Casimir bounds for Cr₁₂Fe₄ as a 16-site fragment of the triangular lattice

Sites 1, 3…7, 9, 10, 12, 13, 15, 16 are Cr³⁺ (s = 3/2); sites 2, 8, 11, 14 are Fe³⁺ (s = 5/2). H = Σ J Sᵢ·Sⱼ over 30 bonds (model values, cm⁻¹):
J = 20 on 1–4, 3–5, 4–5, 4–7, 5–9, 6–7, 7–12, 9–10, 9–13, 12–13, 12–15, 13–16
J = 10 on 1–2, 2–3, 2–4, 2–5, 4–8, 5–8, 6–11, 7–8, 7–11, 8–9, 8–12, 8–13, 9–14, 10–14, 11–12, 11–15, 13–14, 14–16
Bound E₀, the lowest of its 2.2×10¹⁰ energies, by splitting H into solvable pieces.

Bounds, including those in the coupled state's steps, are rounded outwards (lower ones down, upper ones up). Gaps, the slack and its shares come from the printed numbers.

If H is a sum of pieces, E₀ is at least the sum of their lowest eigenvalues. S(A) sums the spins on the sites A, so S(A)² = Σ s(s+1) + 2Σ Sᵢ·Sⱼ. Two such spins of sizes a and b, coupled to c (written a ⊗ b → c), have S(A)·S(B) = [c(c+1) − a(a+1) − b(b+1)]/2. Images are under the 6 symmetries generated by (1 3)(4 5)(6 10)(7 9)(11 14)(12 13)(15 16) and (1 6)(2 11)(3 15)(4 7)(5 12)(9 13)(10 16).

Minimizing each bond, E₀ ≥ −18×10×(3/2)×(5/2 + 1) − 12×20×(3/2)×(3/2 + 1) = −1845. That would need S₈·S(4,5,7,9,12,13) = −6×5.25 = −31.5, below its minimum −25.

A star is a site with some of its neighbours. A linear program shares the couplings among stars:
  10 S₄·S(1,2,5,7,8) ≥ −10×(3/2)×(19/2 + 1) = −157.5 [6 images]
  10 S₁·S(2,4) ≥ −10×(3/2)×(4 + 1) = −75; likewise S₃·S(2,5), S₆·S(7,11), S₁₀·S(9,14), S₁₅·S(11,12) and S₁₆·S(13,14)
Pairs in several pieces get their full J: 2×10 = 20 on 1–4, 4–5, 4–7 (and pairs equivalent by symmetry). So E₀ ≥ −6×157.5 − 6×75 = −1395. No weights do better: ⟨Sᵢ·Sⱼ⟩ = −5 on 1–2; −2.5 on 1–4; −3.75 on 2–4, 4–8; −3.5 on 4–5; −2.25 on 4–7 (and images) obeys all such inequalities at this energy. But it makes S(1,2,4)² = 16.25 + 2×(−5 − 2.5 − 3.75) = −6.25, below its minimum 0.75.

Adding triangles:
  5 S₄·S(1,5,7) ≥ −5×(3/2)×(9/2 + 1) = −41.25 [6 images]
  5 S(1,2,4)² ≥ 5×(1/2)×(3/2) = 3.75; likewise S(2,3,5)², S(6,7,11)², S(9,10,14)², S(11,12,15)² and S(13,14,16)²
  5 S₄·S(1,7) ≥ −5×(3/2)×(3 + 1) = −30; likewise S₅·S(3,9), S₇·S(4,6), S₉·S(5,10), S₁₂·S(13,15) and S₁₃·S(12,16)
  5 S(4,5,8)² ≥ 5×(1/2)×(3/2) = 3.75; likewise S(7,8,12)² and S(8,9,13)²
Pairs in several pieces get their full J: 10 + 2×5 = 20 on 1–4, 4–5; 4×5 = 20 on 4–7 (and pairs equivalent by symmetry). Subtract the squares' s(s+1) terms, 90×3.75 + 45×8.75 = 731.25. So E₀ ≥ −6×41.25 + 6×3.75 − 6×30 + 3×3.75 − 731.25 = −1125. Bicliques such as S(1,5)·S(2,4) gain nothing.

S(A)², S(B)² and S(A)·S(B) commute, so mixed pieces are solvable too, bonded or not:
  0.8 S₄·S(1,2,5,7) + 0.1 S(1,2,5,7)² is least at 3/2 ⊗ 6 → 9/2: 0.8×(−10.5) + 0.1×42 = −4.2 [6 images]
  3.2 S₄·S(1,5,7) − 0.1 S(1,5,7)² is least at 3/2 ⊗ 9/2 → 3: 3.2×(−8.25) − 0.1×24.75 = −28.875 [6 images]
  6 S₄·S(5,7,8) + S(5,7,8)² is least at 3/2 ⊗ 9/2 → 3: 6×(−8.25) + 24.75 = −24.75 [6 images]
  1.6 S₁·S(2,4) + 0.4 S(2,4)² is least at 3/2 ⊗ 3 → 3/2: 1.6×(−6) + 0.4×12 = −4.8 [6 images]
  8.2 S₂·S(1,4) + 7.2 S(1,4)² is least at 5/2 ⊗ 1 → 3/2: 8.2×(−3.5) + 7.2×2 = −14.3 [6 images]
  −0.2 S₂·S₇ ≥ −0.2×(5/2)×(3/2) = −0.75; likewise S₂·S₉, S₄·S₁₁, S₅·S₁₄, S₁₁·S₁₃ and S₁₂·S₁₄
  −2 S₄·S₉ ≥ −2×(3/2)×(3/2) = −4.5; likewise S₄·S₁₂, S₅·S₇, S₅·S₁₃, S₇·S₁₃ and S₉·S₁₂
Pairs in several pieces get their full J: 8.2 + 1.6 + 0.2 = 10 on 1–2; 14.4 + 3.2 + 1.6 + 0.8 = 20 on 1–4; 0.2 − 0.2 = 0 on 1–5, 1–7, 2–7; 8.2 + 2×0.8 + 0.2 = 10 on 2–4; 2×6 + 2×3.2 + 2×0.8 = 20 on 4–5, 4–7; 6 + 2×2 = 10 on 4–8; 2 + 0.2 − 0.2 − 2 = 0 on 4–9 (and pairs equivalent by symmetry). Subtract the squares' s(s+1) terms, 100.8×3.75 + 9×8.75 = 456.75. So E₀ ≥ −6×4.2 − 6×28.875 − 6×24.75 − 6×4.8 − 6×14.3 − 6×0.75 − 6×4.5 − 456.75 = −949.8.

Any state's mean energy bounds E₀ from above. A collinear state with 3, 4, 6, 9, 12, 16 down frustrates 1–2, 2–5, 5–8, 7–8, 7–11, 8–13, 10–14, 11–15, 13–14 and gives −12×45 − 9×37.5 + 9×37.5 = −540. In a coupled state Sᵢ acts as gᵢS(A) (projection theorem), with g = 1 at first. Joining A to B adds the energy K times the product S(A)·S(B), where K = Σ J gᵢgⱼ over the bonds between them:
  Align S(1,7,15) to 9/2: g = 1/3.
  Align S(2,8,11) to 15/2: g = 1/3.
  Align S(3,4,6,12) to 6: g = 1/4.
  S₁₀ with S₁₄, 3/2 ⊗ 5/2 → 2: product (6 − 3.75 − 8.75)/2 = −3.25, K = 10, energy −32.5; g scales by (3.75 − 3.25)/6 = 1/12 and 11/12.
  S(10,14) with S₁₃, 2 ⊗ 3/2 → 7/2: product (15.75 − 6 − 3.75)/2 = 3, K = 10×(11/12) = 55/6, energy 27.5; g scales by (6 + 3)/15.75 = 4/7 and 3/7.
  S(10,13,14) with S₁₆, 7/2 ⊗ 3/2 → 2: product (6 − 15.75 − 3.75)/2 = −6.75, K = 20×(3/7) + 10×(11/21) = 290/21, energy −1305/14; g scales by (15.75 − 6.75)/6 = 3/2 and −1/2.
  S₅ with S(10,13,14,16), 3/2 ⊗ 2 → 7/2: product (15.75 − 3.75 − 6)/2 = 3, K = 0, energy 0; g scales by (3.75 + 3)/15.75 = 3/7 and 4/7.
  S(5,10,13,14,16) with S₉, 7/2 ⊗ 3/2 → 2: product (6 − 15.75 − 3.75)/2 = −6.75, K = 20×(3/7) + 20×(2/49) + 20×(18/49) + 10×(22/49) = 1040/49, energy −7020/49; g scales by (15.75 − 6.75)/6 = 3/2 and −1/2.
  S(1,7,15) with S(5,9,10,13,14,16), 9/2 ⊗ 2 → 13/2: product (48.75 − 24.75 − 6)/2 = 9, K = 0, energy 0; g scales by (24.75 + 9)/48.75 = 9/13 and 4/13.
  S(1,5,7,9,10,13,14,15,16) with S(3,4,6,12), 13/2 ⊗ 6 → 9/2: product (24.75 − 48.75 − 42)/2 = −33, K = 5×20×(3/13)×(1/4) + 2×20×(18/91)×(1/4) + 20×(108/637)×(1/4) = 5475/637, energy < −283.634; g scales by (48.75 − 33)/24.75 = 7/11 and 4/11.
  S(1,3…7,9,10,12…16) with S(2,8,11), 9/2 ⊗ 15/2 → 3: product (12 − 24.75 − 63.75)/2 = −38.25, K = 4×10×(21/143)×(1/3) + 6×10×(1/11)×(1/3) + 2×10×(18/143)×(1/3) + 10×(−14/143)×(1/3) + 10×(108/1001)×(1/3) > 4.64868, energy < −177.812.
So E₀ ≤ −32.5 + 27.5 − 1305/14 − 7020/49 − 283.634 − 177.812 < −702.92, with S = 3.

method | certified E₀ | relative gap to −795.18
30 bonds | ≥ −1845.00 | 132%
+ 252 stars | ≥ −1395.00 | 75%
+ 15 triangles | ≥ −1125.00 | 41%
+ 15 bicliques | ≥ −1125.00 | 41%
42 pieces as above | ≥ −949.80 | 19%
best mixed pieces found on pairs, ≤ 6 connected sites, stars or bicliques (0.5 s) | ≥ −938.48 | 18%
SDP, ⟨O†O⟩ ≥ 0 for O linear in the spins (24 moments, <0.1 s) | ≥ −1060.30 | 33%
SDP, O quadratic (1280 moments, 3 s) | ≥ −817.36 | 2.8%
collinear | ≤ −540.00 | 32%
coupled | ≤ −702.92 | 12%
matrix-product state (80 multiplets kept, S = 3, 12 s) | ≤ −795.18 | 0

Uncertified ⟨Sᵢ·Sⱼ⟩, averaged over images, in the matrix-product state (coupled state in brackets): −3.10 (−2.14) on 1–2, −2.02 (−1.75) on 1–4, −0.61 (−1.01) on 2–4, −2.29 (−2.01) on 4–5, −2.23 (−2.07) on 4–7, −0.97 (−0.99) on 4–8. The last split's slack, −795.18 + 949.8 = 154.62, divides among its pieces by how far their means in that state (from unrounded correlations) exceed their minima:
piece | mean | minimum | share with images
8.2 S₂·S(1,4) + 7.2 S(1,4)² | −5.6 | −14.3 | 34%
6 S₄·S(5,7,8) + S(5,7,8)² | −16.8 | −24.75 | 31%
3.2 S₄·S(1,5,7) − 0.1 S(1,5,7)² | −23.1 | −28.875 | 22%
1.6 S₁·S(2,4) + 0.4 S(2,4)² | −3.7 | −4.8 | 4%
−0.2 S₂·S₇ | 0.08 | −0.75 | 3%
−2 S₄·S₉ | −3.78 | −4.5 | 3%
0.8 S₄·S(1,2,5,7) + 0.1 S(1,2,5,7)² | −3.51 | −4.2 | 3%